# Turning a rounded numerical certificate into a proof: one Ge–H σ bond and one unpaired electron of the germyl radical with the three bonds at Ge each 8° out of plane

The germyl radical (GeH₃, SMILES [GeH3]), with the three bonds at Ge each 8° out of plane. Bond lengths in Å: Ge–H4 1.54. We keep 3 electrons in 3 atom-centred combinations of ROHF/def2-SVP orbitals of the doublet, and freeze the other 32. They are 1 = sp(Ge→H4), 2 = s(H4), 3 = p(Ge).

H = Σ h_pq E_pq + ½ Σ (pq|rs) (E_pq E_rs − δ_qr E_ps), where E_pq = a†_p↑ a_q↑ + a†_p↓ a_q↓. It is defined by these rounded integrals, in millihartree, with h_pq = h_qp and (pq|rs) = (qp|rs) = (rs|pq). Any others are zero.
h11 = −1027, h22 = −1162, h33 = −865, h12 = −310, h13 = 55, h23 = −14
(11|11) = 456, (11|22) = 381, (11|33) = 337, (22|22) = 765, (22|33) = 259, (33|33) = 365
(12|12) = 13, (13|13) = 36, (23|23) = 3
(11|12) = 23, (11|13) = −6, (11|23) = 3, (22|12) = 17, (22|13) = −3, (22|23) = 11, (33|13) = −19, (33|23) = −4
(12|23) = 2, (13|23) = 1

Proved bounds are rounded outwards, and the gaps between them come from the printed numbers. Means, estimates and other approximate numbers below are rounded one at a time, so a list of them can miss its exact total in the last digit, and one that shows as zero may just be small.

Let E be the lowest energy of 3 electrons with total spin 1/2. A numerical solver can find a sum of squares that nearly equals H − L, but its output is inexact, so it proves nothing as it stands. The aim is to repair it while giving up as little of L as possible. We keep very few digits here, so that the cost of each step shows.

## A trial state

H is small enough to diagonalize numerically, so we use the ground state and its energy to choose a short trial state, allowing up to nine configurations and 30 determinants in all. For an upper bound, mix these configurations, where |02↑⟩ means a†_2↑ a†_2↓ a†_3↑ acting on the vacuum, and so on:
φ1 = |↑↓↑⟩ − |↓↑↑⟩
φ2 = |02↑⟩
φ3 = |20↑⟩
φ4 = |2↑0⟩
φ5 = |↑20⟩
φ6 = |0↑2⟩
φ7 = |↑02⟩
The determinant |↑↓↑⟩ has the energy −1027 − 1162 − 865 + 381 + 337 + 259 − 36 = −2113. By the Slater–Condon rules, the lower triangle of ⟨φi|H + 2113|φj⟩ is
φ1: 59
φ2: −587, 204
φ3: −575, 13, 288
φ4: −42, 0, −8, 102
φ5: 0, 47, −2, 270, 276
φ6: −35, 7, 0, 36, −1, 101
φ7: 15, −2, −30, −1, 3, −311, 359
Take ψ = 50 φ1 + 44 φ2 + 38 φ3 + 7 φ4 − 5 φ5 + 3 φ6 + 2 φ7. Then ⟨ψ|H + 2113|ψ⟩ = −3837087 and ⟨ψ|ψ⟩ = 8467, so E ≤ −2113 − 3837087/8467 ≤ −2566.1.

## The solver's answer

Let e_pqrs = E_pq E_rs − δ_qr E_ps, n_p = E_pp and T_pq = E_pq + E_qp, with numbers in place of subscripts, as in e1123, let N count the electrons, and let S² be the square of their total spin. P_pp = a_p↓ a_p↑ and P_pq = a_q↓ a_p↑ + a_p↓ a_q↑ remove singlet pairs. R_pq = (√2 a_q↑ a_p↑, a_q↓ a_p↑ + a_q↑ a_p↓, √2 a_q↓ a_p↓) removes a triplet pair. S_pq = ½ a_p† σ a_q, with σ the Pauli matrices, is a spin vector. Products of vectors are summed over their components. We give the solver a small penalty, refined over three runs, that favours using fewer operators. The solver says that H − L ≈ Σ G_XY X†Y + Z, with L = −2567, where
Z = (N − 3)(−623 + 309 n1 + 256 n2 + 20 n3 − T12 − T13 + 7 T23) − 10(S² − 0.75)
vanishes on the states in question. G should be positive semidefinite, which would make the first part a sum of squares. It has these blocks, shown by their lower triangles.

Block 1:
P11: 78
P22: −59, 45
P33: 76, −58, 74
P12: −3, 3, −3, 0
P13: 17, −13, 16, −1, 4
P23: −2, 2, −2, 0, 0, 0

Block 2:
P11†: 181
P22†: −228, 287
P33†: −39, 60, 206
P12†: −7, 9, 5, 0
P13†: −9, 9, −32, 0, 6
P23†: −4, 4, −8, 0, 2, 0

Block 3:
n1: 3
E12: 0, 0
E13: 2, 0, 1
E21: 0, 0, 0, 0
n2: 4, 0, 2, 0, 5
E31: −1, 0, 0, 0, −1, 0
n3: −7, −1, −4, 1, −9, 1, 16

Block 4:
S11: 295
S12: −282, 282
S13: 5, −5, 0
S21: 237, −200, 3, 247
S22: −135, 120, −2, −129, 69
S23: 0, 2, 0, 6, −2, 1
S31: 13, −11, 0, 14, −7, 0, 1
S32: −6, 4, 0, −9, 4, 0, −1, 0
S33: −15, 14, 0, −13, 7, 0, −1, 0, 1

## What is wrong with it

First, the identity isn't exact. To find the error ε = H − L − Z − Σ G X†Y, put everything in normal order, using
P_pr†P_qs = e_pqrs + e_psrq, halved for each P with two equal indices
E_qp†E_rs = e_pqrs + δ_qr E_ps
S_qp†S_rs = ¾ δ_qr E_ps − ¼ e_pqrs − ½ e_psrq
The adjoints of P and R give the same two-electron terms, along with one-electron terms and constants from their commutators. An operator and its adjoint have the same mean in a real state, so we count them together. For example, here are a few coefficients in H, less those in Z and in each block that has them:
e1222: 34 + 2 − 6 − 18 − 13.5 = −1.5
e1331: 36 − 10 − 4 − 6 − 1 − 14.75 = 0.25
e1333: −38 + 2 − 32 + 64 + 6 − 1.5 = 0.5
e2223: 22 − 14 − 4 − 8 + 3 = −1
e3333: 182.5 − 27.5 − 37 − 103 − 16 + 0.75 = −0.25
Altogether,
ε = 4.5 − 1.75 E11 + 2 E12 + 3 E13 − 0.75 E22 + 2.5 E23 − E33 + 0.25 e1111 + 0.5 e1112 − e1113 + 0.25 e1221 − 1.5 e1222 + 0.5 e1231 + 1.5 e1232 − 2.5 e1233 − e1313 − 0.5 e1322 − 2 e1323 + 0.25 e1331 − 1.5 e1332 + 0.5 e1333 − 0.25 e2222 − e2223 + e2323 + 0.25 e2332 − 2 e2333 − 0.25 e3333

Second, an optimal G has eigenvalues at zero, and rounding pushes some of them below it. The blocks' lowest eigenvalues, rounded down and checked exactly, are −0.97, −0.77, −1 and −1.07.

## The crudest repair

The mean of each E is at most 2 in size, and that of each e at most 4. Adding up the sizes of the coefficients gives ε ≥ 4.5 − 2·11 − 4·18.5 = −91.5. A block whose lowest eigenvalue is −η is at least −η Σ X†X, and each X†X is at most its largest eigenvalue:
block 1: Σ X†X ≤ 1 + 1 + 1 + 2 + 2 + 2 = 9
block 2: Σ X†X ≤ 1 + 1 + 1 + 2 + 2 + 2 = 9
block 3: Σ X†X ≤ 4 + 2 + 2 + 2 + 4 + 2 + 4 = 20
block 4: Σ X†X ≤ 0.75 + 1.5 + 1.5 + 1.5 + 0.75 + 1.5 + 1.5 + 1.5 + 0.75 = 11.25
So E ≥ −2567 − 91.5 − 9·0.97 − 9·0.77 − 20·1 − 11.25·1.07 = −2706.1975.

## Using the number of pairs

That allows every term of ε to be as bad as the limits of 2 and 4 permit, all at once, although its mean in ψ is only about 0.5. A better way is to treat ε like a Hamiltonian. For a fixed number of particles it is a constant plus a sum over pairs, with its one-particle part shared among each particle's partners. So it is at least that constant, plus the number of singlet pairs times the lowest singlet eigenvalue of that two-particle matrix, and the same for triplets. Here the electrons form 1.5 singlet and 1.5 triplet pairs, and the 3 holes 1.5 and 1.5. With the eigenvalues rounded down,
by electrons, ε ≥ 4.5 − 1.5·3.98 − 1.5·2.08 = −4.59
by holes, ε ≥ −4.5 − 1.5·0.93 + 1.5·0.92 = −4.515

The same method applies to the sum of the terms −η Σ X†X, whose mean in ψ is about −16.5. By electrons, it is at least −6.93 − 1.5·6.48 − 1.5·1.57 = −19.005. By holes, it is at least −20.73 − 1.5·1.88 + 1.5·3.03 = −19.005. So E ≥ −2567 − 4.515 − 19.005 = −2590.52.

## Letting the pair blocks absorb the errors

An error only matters in the directions where G is nearly zero. Elsewhere G can absorb it for nothing. The blocks of P and R are themselves a two-particle matrix for electrons, and those of their adjoints are one for holes. So add ε, and the terms −η Σ X†X of all the other blocks, to one of these before taking its lowest eigenvalues.
With block 1, by electrons, the sum is at least −2.43 − 1.5·7.13 − 1.5·2.9 = −17.475.
With block 2, by holes, the sum is at least −25.23 − 1.5·0.27 + 1.5·4.41 = −19.02.
So E ≥ −2567 − 17.475 = −2584.475.
We try the remaining repairs only by electrons.

## Raising only the cheap diagonal entries

Adding η to every diagonal entry of a block costs η times the mean of Σ X†X. It may be cheaper to raise only the entries that its negative directions need, and among those to prefer an X†X with a small mean in ψ.
In block 2 the means are about 0.23, 0.17, 0.01, 1.18, 0.53 and 0.47. Adding 1.1 for P11†, 0.6 for P12†, 0.9 for P13† and 0.9 for P23† makes it positive.
In block 3 the means are about 1.30, 1.64, 0.53, 1.53, 1.52, 0.48 and 1.00. Adding 0.6 for n1, 0.8 for E12, 0.5 for E13, 0.9 for E21, 0.5 for n2, 1.6 for E31 and 2.2 for n3 makes it positive.
In block 4 the means are about 0.45, 0.35, 0.39, 0.26, 0.45, 0.35, 0.36, 0.40 and 0.74. Adding 0.3 for S11, 0.4 for S13, 3.8 for S21, 0.2 for S22, 0.7 for S23, 0.4 for S31, 1.7 for S32 and 0.5 for S33 makes it positive.
With these in place of the terms in η, the sum by electrons is at least −1.4 − 1.5·7.63 − 1.5·2.58 = −16.715. So E ≥ −2567 − 16.715 = −2583.715.

## Writing out the squares instead

Another way to make a block positive is to write it as explicit squares. Complete the square on its largest diagonal entry, round the coefficients, and repeat until only rounding errors are left. Squares are positive however they are rounded, and what is left of the block joins ε.
block 2: 287|P22† − 0.79 P11† + 0.21 P33† + 0.03 P12† + 0.03 P13† + 0.01 P23†|² + 193|P33† + 0.04 P11† + 0.02 P12† − 0.17 P13† − 0.04 P23†|² + 1.57|P11† − 0.22 P12† − 0.56 P13† − 0.9 P23†|²
block 3: 16|n3 − 0.44 n1 − 0.06 E12 − 0.25 E13 + 0.06 E21 − 0.56 n2 + 0.06 E31|²
block 4: 295|S11 − 0.96 S12 + 0.02 S13 + 0.8 S21 − 0.46 S22 + 0.04 S31 − 0.02 S32 − 0.05 S33|² + 58.2|S21 + 0.46 S12 − 0.03 S13 − 0.35 S22 + 0.1 S23 + 0.08 S31 − 0.07 S32 − 0.02 S33|²
With no terms in η, the sum by electrons is then at least 0.14972 − 1.5·6.95 − 1.5·0.97 = −11.73028. So E ≥ −2567 − 11.73028 = −2578.73028.

## What each repair costs

| repair | loss from L, in millihartree |
| --- | --- |
| adding up the sizes | 139 |
| counting pairs | 23.5 |
| absorbing the errors | 17.5 |
| raising only the cheap entries | 16.7 |
| writing out the squares | 11.7 |

## Result

So, rounding outwards, −2578.8 ≤ E ≤ −2566.1 is proved for this Hamiltonian. The window is 12.7 millihartree wide. Diagonalizing in floating point gives E ≈ −2566.8, which isn't part of the proof.

# The same method for 3 electrons in 4 orbitals of Mn(N)O⁺ with its Mn–O bond stretched to 2.40 Å

Mn(N)O⁺, linear at the metal, with its Mn–O bond stretched from 1.59 to 2.40 Å. It lies along z. We keep 3 electrons in 4 localized ROHF/def2-SVP orbitals of the doublet, and freeze the other 36. Filled in the mean field: 1 = σ(Mn–O). Half filled: 2 = p(O). Empty: 3 = s(Mn), 4 = dx²−y²(Mn). Only the repulsion integrals that round to at least 20 millihartree in size are kept, and the mean field of the others is included in h.

H = Σ h_pq E_pq + ½ Σ (pq|rs) (E_pq E_rs − δ_qr E_ps), where E_pq = a†_p↑ a_q↑ + a†_p↓ a_q↓. It is defined by these rounded integrals, in millihartree, with h_pq = h_qp and (pq|rs) = (qp|rs) = (rs|pq). Any others are zero.
h11 = −1966, h22 = −1915, h33 = −997, h44 = −979, h13 = 170
(11|11) = 654, (11|22) = 617, (11|33) = 264, (11|44) = 275, (22|22) = 790, (22|33) = 228, (22|44) = 213, (33|33) = 317, (33|44) = 425, (44|44) = 841
(12|12) = 42, (13|13) = 25
(11|13) = −80, (22|13) = −90

Let E be the lowest energy of 3 electrons with total spin 1/2.

## A trial state

H is small enough to diagonalize numerically, so we use the ground state and its energy to choose a short trial state, allowing up to nine configurations and 30 determinants in all. For an upper bound, mix these configurations, where |2↑00⟩ means a†_1↑ a†_1↓ a†_2↑ acting on the vacuum, and so on:
φ1 = |2↑00⟩
φ2 = |0↑20⟩
The determinant |2↑00⟩ has the energy −2·1966 − 1915 + 654 + 2·617 − 42 = −4001. By the Slater–Condon rules, the lower triangle of ⟨φi|H + 4001|φj⟩ is
φ1: 0
φ2: 25, 865
Take ψ = 50 φ1 − φ2. Then ⟨ψ|H + 4001|ψ⟩ = −1635 and ⟨ψ|ψ⟩ = 2501, so E ≤ −4001 − 1635/2501 ≤ −4001.6.

## The solver's answer

The solver says that H − L ≈ Σ G_XY X†Y + Z, with L = −4001.8, where
Z = (N − 3)(−1214 + 279 n1 + 340 n2 − 72 n3 − 43 n4 − 82 T13)
vanishes on the states in question. G should be positive semidefinite, which would make the first part a sum of squares. It has these blocks, shown by their lower triangles.

Block 1:
P11: 0
P22: 0, 0
P33: 13, −1, 443
P13: 2, 0, 69, 11

Block 2:
P44: 632

Block 3:
P14: 0
P34: −1, 246

Block 4:
R13: 34

Block 5:
R14: 0
R34: −1, 246

Block 6:
P11†: 75
P22†: 42, 24
P33†: 2, 1, 0

Block 7:
P12†: 42

Block 8:
R13†: 30

Block 9:
n1: 11
E13: 3, 96
n2: −22, −8, 44
E31: 0, 3, 0, 0
n3: 10, 9, −20, 0, 9
n4: 20, 81, −42, 3, 25, 148

Block 10:
S11: 0
S13: 4, 74
S31: 0, −2, 0
S33: 0, −6, 0, 0

## What is wrong with it

First, the identity isn't exact. To find the error ε = H − L − Z − Σ G X†Y, put everything in normal order, using
P_pr†P_qs = e_pqrs + e_psrq, halved for each P with two equal indices
R_pr†R_qs = e_pqrs − e_psrq
For example, here are a few coefficients in H, less those in Z and in each block that has them:
e1111: 327 − 279 − 37.5 − 11 = −0.5
e1133: 264 − 207 − 11 − 34 − 30 − 20 + 37 = −1
e1313: 25 − 13 − 2 − 6 − 3 = 1
e1331: 25 − 11 + 34 + 30 − 96 + 18.5 = 0.5
e3344: 425 + 115 − 246 − 246 − 50 = −2
Altogether,
ε = −3.2 + 2 E11 + E22 + 2.5 E33 + E44 − 0.5 e1111 − e1133 − e1144 + e1313 + 0.5 e1331 − e1333 − e2222 − 2 e3344 − 0.5 e4444

Second, an optimal G has eigenvalues at zero, and rounding pushes some of them below it. The blocks' lowest eigenvalues, rounded down and checked exactly, are −0.39, 632, −0.01, 34, −0.01, −0.08, 42, 30, −0.52 and −0.75.

## The crudest repair

Adding up the sizes of the coefficients gives ε ≥ −3.2 − 2·6.5 − 4·8.5 = −50.2. A block whose lowest eigenvalue is −η is at least −η Σ X†X, and each X†X is at most its largest eigenvalue:
block 1: Σ X†X ≤ 1 + 1 + 1 + 2 = 5
block 3: Σ X†X ≤ 2 + 2 = 4
block 5: Σ X†X ≤ 6 + 6 = 12
block 6: Σ X†X ≤ 1 + 1 + 1 = 3
block 9: Σ X†X ≤ 4 + 2 + 4 + 2 + 4 + 4 = 20
block 10: Σ X†X ≤ 0.75 + 1.5 + 1.5 + 0.75 = 4.5
So E ≥ −4001.8 − 50.2 − 5·0.39 − 4·0.01 − 12·0.01 − 3·0.08 − 20·0.52 − 4.5·0.75 = −4068.125.

## Using the number of pairs

That allows every term of ε to be as bad as the limits of 2 and 4 permit, all at once, although its mean in ψ is only about 0.8. A better way is to treat ε like a Hamiltonian. Here the electrons form 1.5 singlet and 1.5 triplet pairs, and the 5 holes 4 and 6. With the eigenvalues rounded down,
by electrons, ε ≥ −3.2 − 1.5·1 − 1.5·0.25 = −5.075
by holes, ε ≥ −11.2 − 4·1.5 + 6·0.37 = −14.98

The same method applies to the sum of the terms −η Σ X†X, whose mean in ψ is about −5.2. By electrons, it is at least −0.24 − 1.5·2.78 − 1.5·1.33 = −6.405. By holes, it is at least −10.43 − 4·0.54 + 6·0.57 = −9.17. So E ≥ −4001.8 − 5.075 − 6.405 = −4013.28.

## Letting the pair blocks absorb the errors

The blocks of P and R are themselves a two-particle matrix for electrons, and those of their adjoints are one for holes. So add ε, and the terms −η Σ X†X of all the other blocks, to one of these before taking its lowest eigenvalues.
With blocks 1, 2, 3, 4 and 5, by electrons, the sum is at least −3.44 − 1.5·2.58 − 1.5·0.82 = −8.54.
With blocks 6, 7 and 8, by holes, the sum is at least −21.63 − 4·1.07 + 6·1.05 = −19.61.
So E ≥ −4001.8 − 8.54 = −4010.34.
We try the remaining repairs only by electrons.

## Raising only the cheap diagonal entries

In block 6 the means are about 0.00, 0.00 and 1.00. Adding 0.1 for P33† makes it positive.
In block 9 the means are about 4.00, 0.00, 1.00, 2.00, 0.00 and 0.00. Adding 0.1 for n1, 0.3 for E31 and 1.6 for n3 makes it positive.
In block 10 the means are about 0.00, 0.00, 1.50 and 0.00. Adding 0.9 for S11, 0.2 for S31 and 1.4 for S33 makes it positive.
With these in place of the terms in η, the sum by electrons is at least −3.3 − 1.5·1.04 − 1.5·0.13 = −5.055. So E ≥ −4001.8 − 5.055 = −4006.855.

## Writing out the squares instead

block 6: 75|P11† + 0.56 P22† + 0.03 P33†|²
block 9: 148|n4 + 0.14 n1 + 0.55 E13 − 0.28 n2 + 0.02 E31 + 0.17 n3|² + 51.2|E13 − 0.16 n1 + 0.29 n2 + 0.03 E31 − 0.09 n3|² + 28.1|n2 − 0.49 n1 + 0.01 E31 − 0.41 n3|²
block 10: 74|S13 + 0.05 S11 − 0.03 S31 − 0.08 S33|²
With no terms in η, the sum by electrons is then at least −2.7875 − 1.5·1.09 − 1.5·1.09 = −6.0575. So E ≥ −4001.8 − 6.0575 = −4007.8575.

## What each repair costs

| repair | loss from L, in millihartree |
| --- | --- |
| adding up the sizes | 66.3 |
| counting pairs | 11.5 |
| absorbing the errors | 8.54 |
| raising only the cheap entries | 5.05 |
| writing out the squares | 6.06 |

## Result

So, rounding outwards, −4006.9 ≤ E ≤ −4001.6 is proved for this Hamiltonian. The window is 5.3 millihartree wide. Diagonalizing in floating point gives E ≈ −4001.8, which isn't part of the proof.

# The same method for 3 electrons in 4 orbitals of Mn(N)O⁺ with its Mn–O bond stretched to 2.80 Å

Mn(N)O⁺, linear at the metal, with its Mn–O bond stretched from 1.59 to 2.80 Å. It lies along z. We keep 3 electrons in 4 localized ROHF/def2-SVP orbitals of the doublet, and freeze the other 36. Filled in the mean field: 1 = σ(Mn–O). Half filled: 2 = p(O). Empty: 3 = σ*(Mn–O), 4 = dx²−y²(Mn). Only the repulsion integrals that round to at least 20 millihartree in size are kept, and the mean field of the others is included in h.

H = Σ h_pq E_pq + ½ Σ (pq|rs) (E_pq E_rs − δ_qr E_ps), where E_pq = a†_p↑ a_q↑ + a†_p↓ a_q↓. It is defined by these rounded integrals, in millihartree, with h_pq = h_qp and (pq|rs) = (qp|rs) = (rs|pq). Any others are zero.
h11 = −1625, h22 = −1803, h33 = −1066, h44 = −911, h13 = 302
(11|11) = 510, (11|22) = 553, (11|33) = 293, (11|44) = 253, (22|22) = 808, (22|33) = 275, (22|44) = 184, (33|33) = 324, (33|44) = 424, (44|44) = 841
(12|12) = 28, (13|13) = 83
(11|13) = −124, (22|13) = −179, (44|13) = 71

Let E be the lowest energy of 3 electrons with total spin 1/2.

## A trial state

H is small enough to diagonalize numerically, so we use the ground state and its energy to choose a short trial state, allowing up to nine configurations and 30 determinants in all. For an upper bound, mix these configurations, where |2↑00⟩ means a†_1↑ a†_1↓ a†_2↑ acting on the vacuum, and so on:
φ1 = |2↑00⟩
φ2 = |0↑20⟩
φ3 = 2|↑↑↓0⟩ − |↑↓↑0⟩ − |↓↑↑0⟩
The determinant |2↑00⟩ has the energy −2·1625 − 1803 + 510 + 2·553 − 28 = −3465. By the Slater–Condon rules, the lower triangle of ⟨φi|H + 3465|φj⟩ is
φ1: 0
φ2: 83, 404
φ3: 3, −369, 633
Take ψ = 50 φ1 − 16 φ2 − 8 φ3. Then ⟨ψ|H + 3465|ψ⟩ = −85728 and ⟨ψ|ψ⟩ = 3140, so E ≤ −3465 − 85728/3140 ≤ −3492.3.

## The solver's answer

The solver says that H − L ≈ Σ G_XY X†Y + Z, with L = −3494.9, where
Z = (N − 3)(−1140 + 235 n1 + 346 n2 − 22 n3 − 103 n4 − 157 T13) − 5(S² − 0.75)
vanishes on the states in question. G should be positive semidefinite, which would make the first part a sum of squares. It has these blocks, shown by their lower triangles.

Block 1:
P11: 9
P22: −2, 1
P33: 57, −13, 358
P13: 22, −5, 138, 53

Block 2:
P44: 987

Block 3:
P14: 43
P34: 104, 253

Block 4:
R14: 49
R34: 105, 256

Block 5:
R24: 4

Block 6:
P11†: 33
P22†: 30, 28
P33†: 13, 13, 6
P13†: 4, 5, 2, 2

Block 7:
n1: 6
E13: 7, 7
n2: −16, −17, 41
E31: 2, 3, −6, 1
n3: 10, 10, −24, 4, 15
n4: 13, 14, −33, 5, 20, 26

Block 8:
E12: 20

Block 9:
S11: 14
S13: −7, 4
S22: −4, 2, 1
S31: 10, −5, −3, 7
S33: −17, 9, 5, −12, 21
S44: −1, 1, 0, −1, 1, 0

## What is wrong with it

First, the identity isn't exact.
For example, here are a few coefficients in H, less those in Z and in each block that has them:
e1111: 255 − 238.75 − 4.5 − 16.5 − 6 + 10.5 = −0.25
e1133: 293 − 215.5 − 53 − 2 − 20 − 3 = −0.5
e1331: 83 − 5 − 53 − 2 − 8 − 14.25 = 0.75
e2222: 404 − 349.75 − 0.5 − 14 − 41 + 0.75 = −0.5
e3333: 162 + 18.25 − 179 − 3 − 15 + 15.75 = −1
Altogether,
ε = 0.15 + E11 − 5.5 E13 − E22 + E33 + 0.75 E44 − 0.25 e1111 + 0.5 e1113 − 0.5 e1122 − 0.5 e1133 − e1221 − e1223 − 0.5 e1313 + 1.5 e1322 + 0.75 e1331 + 1.5 e1333 + 2 e1443 − 0.5 e2222 − e2233 + 0.5 e2244 − e2442 − e3333 − 2 e3344 − e3443 + 0.25 e4444

Second, an optimal G has eigenvalues at zero, and rounding pushes some of them below it. The blocks' lowest eigenvalues, rounded down and checked exactly, are −0.19, 987, 0.21, 5.06, 4, −0.58, −1.16, 20 and −0.72.

## The crudest repair

Adding up the sizes of the coefficients gives ε ≥ 0.15 − 2·9.25 − 4·17.25 = −87.35. A block whose lowest eigenvalue is −η is at least −η Σ X†X, and each X†X is at most its largest eigenvalue:
block 1: Σ X†X ≤ 1 + 1 + 1 + 2 = 5
block 6: Σ X†X ≤ 1 + 1 + 1 + 2 = 5
block 7: Σ X†X ≤ 4 + 2 + 4 + 2 + 4 + 4 = 20
block 9: Σ X†X ≤ 0.75 + 1.5 + 0.75 + 1.5 + 0.75 + 0.75 = 6
So E ≥ −3494.9 − 87.35 − 5·0.19 − 5·0.58 − 20·1.16 − 6·0.72 = −3613.62.

## Using the number of pairs

That allows every term of ε to be as bad as the limits of 2 and 4 permit, all at once, although its mean in ψ is only about −0.6. A better way is to treat ε like a Hamiltonian. Here the electrons form 1.5 singlet and 1.5 triplet pairs, and the 5 holes 4 and 6. With the eigenvalues rounded down,
by electrons, ε ≥ 0.15 − 1.5·2.41 − 1.5·2.06 = −6.555
by holes, ε ≥ −8.85 − 4·1.81 − 6·0.31 = −17.95

The same method applies to the sum of the terms −η Σ X†X, whose mean in ψ is about −10.4. By electrons, it is at least −2.9 − 1.5·5.02 − 1.5·1.97 = −13.385. By holes, it is at least −19.51 − 4·1.97 + 6·1.14 = −20.55. So E ≥ −3494.9 − 6.555 − 13.385 = −3514.84.

## Letting the pair blocks absorb the errors

The blocks of P and R are themselves a two-particle matrix for electrons, and those of their adjoints are one for holes. So add ε, and the terms −η Σ X†X of all the other blocks, to one of these before taking its lowest eigenvalues.
With blocks 1, 2, 3, 4 and 5, by electrons, the sum is at least −2.75 − 1.5·4.48 − 1.5·2.7 = −13.52.
With block 6, by holes, the sum is at least −28.36 − 4·0.67 + 6·0.83 = −26.06.
So E ≥ −3494.9 − 13.52 = −3508.42.
We try the remaining repairs only by electrons.

## Raising only the cheap diagonal entries

In block 6 the means are about 0.08, 0.00, 0.80 and 0.18. Adding 1.4 for P22† makes it positive.
In block 7 the means are about 3.31, 0.35, 1.00, 1.78, 0.45 and 0.00. Adding 0.9 for n1, 2.2 for E13, 0.9 for E31, 1.8 for n3 and 1.4 for n4 makes it positive.
In block 9 the means are about 0.09, 0.14, 0.75, 1.21, 0.09 and 0.00. Adding 0.3 for S11, 0.3 for S13, 0.5 for S22, 0.3 for S31, 0.1 for S33 and 2.3 for S44 makes it positive.
With these in place of the terms in η, the sum by electrons is at least −1.25 − 1.5·5.74 − 1.5·2.65 = −13.835. So E ≥ −3494.9 − 13.835 = −3508.735.

## Writing out the squares instead

block 6: 33|P11† + 0.91 P22† + 0.39 P33† + 0.12 P13†|² + 1.52|P13† + 0.92 P22† + 0.3 P33†|²
block 7: 41|n2 − 0.39 n1 − 0.41 E13 − 0.15 E31 − 0.59 n3 − 0.8 n4|²
block 9: 21|S33 − 0.81 S11 + 0.43 S13 + 0.24 S22 − 0.57 S31 + 0.05 S44|²
With no terms in η, the sum by electrons is then at least 0.389672 − 1.5·1.52 − 1.5·0.43 = −2.535328. So E ≥ −3494.9 − 2.535328 = −3497.435328.

## What each repair costs

| repair | loss from L, in millihartree |
| --- | --- |
| adding up the sizes | 119 |
| counting pairs | 19.9 |
| absorbing the errors | 13.5 |
| raising only the cheap entries | 13.8 |
| writing out the squares | 2.54 |

## Result

So, rounding outwards, −3497.5 ≤ E ≤ −3492.3 is proved for this Hamiltonian. The window is 5.2 millihartree wide. Diagonalizing in floating point gives E ≈ −3492.4, which isn't part of the proof.